Lehmann's and Ritz's bounds from two functions for a linear rotor in an axial field

A linear rotor has H = L² + V with V = −(1/4) cos²θ + 4 cos³θ, in units of its rotational constant. E₀ < E₁ < … are its levels with L_z = 1. Enclose E₀ and E₁ with 2 × 2 matrices.

Bounds, including those on roots, are rounded outwards (lower ones down, upper ones up). Percentage gaps come from the rounded numbers as printed.

Writing ψ = f(θ) sin θ e^(iϕ) turns H into −∇² + V on f, where ∇²f = f″ + 3f′ cot θ, with weight sin³θ, and V gains the constant 2. With c = cos θ ∈ [−1, 1] and the constant 2 included, V = 4c³ − c²/4 + 2.

Without V, level n is n(n + 3). Since
  V + 9/4 = 4c³ − c²/4 + 17/4 = (c + 1)[4(c − 17/32)² + 799/256] ≥ 0
min–max gives E₂ ≥ 10 − 9/4 = 31/4.

Put K = H − 31/4, and take χ₁ = 1 and χ₂ = c. Then Kχ₁ = 4c³ − c²/4 − 23/4 and Kχ₂ = 4c⁴ − c³/4 − 7c/4. Averaging over the normalized measure, ⟨cⁿ⁺²⟩/⟨cⁿ⟩ = (n + 1)/(n + 5) and odd moments vanish, so ⟨c²⟩ = 1/5, ⟨c⁴⟩ = 3/35, ⟨c⁶⟩ = 1/21 and ⟨c⁸⟩ = 1/33. Then
  A₁₁ = (χ₁, Kχ₁) = ⟨4c³ − c²/4 − 23/4⟩ = −1/20 − 23/4 = −29/5
  A₁₂ = (χ₁, Kχ₂) = ⟨4c⁴ − c³/4 − 7c/4⟩ = 12/35
  A₂₂ = (χ₂, Kχ₂) = ⟨4c⁵ − c⁴/4 − 7c²/4⟩ = −3/140 − 7/20 = −13/35
  B₁₁ = (Kχ₁, Kχ₁) = ⟨16c⁶ − 2c⁵ + c⁴/16 − 46c³ + 23c²/8 + 529/16⟩ = 16/21 + 3/560 + 23/40 + 529/16 = 1445/42
  B₁₂ = (Kχ₁, Kχ₂) = ⟨16c⁷ − 2c⁶ + c⁵/16 − 30c⁴ + 15c³/8 + 161c/16⟩ = −2/21 − 18/7 = −8/3
  B₂₂ = (Kχ₂, Kχ₂) = ⟨16c⁸ − 2c⁷ + c⁶/16 − 14c⁵ + 7c⁴/8 + 49c²/16⟩ = 16/33 + 1/336 + 3/40 + 49/80 = 181/154
and the overlaps are S = [[1, 0], [0, 1/5]]. A is negative definite, with determinant 499/245.

Write E = 31/4 − s. Ritz's det(A + sS) = 0 is 245s² − 1876s + 2495 = 0, with roots of at least 5.943 and 1.713. Lehmann's det(B + sA) = 0 is 197604s² − 1723776s + 3233255 = 0, with roots of at most 5.994 and 2.731. The latter is Ritz's method for 1/K on the vectors Kχ, and gives lower bounds on E₀ and E₁, since K has no third negative level.

So 1.756 ≤ E₀ ≤ 1.807 and 5.019 ≤ E₁ ≤ 6.037, gaps of 1.3% and 26% of the numerical spacing. The uncertified numerical values are 1.7852 and 5.7696.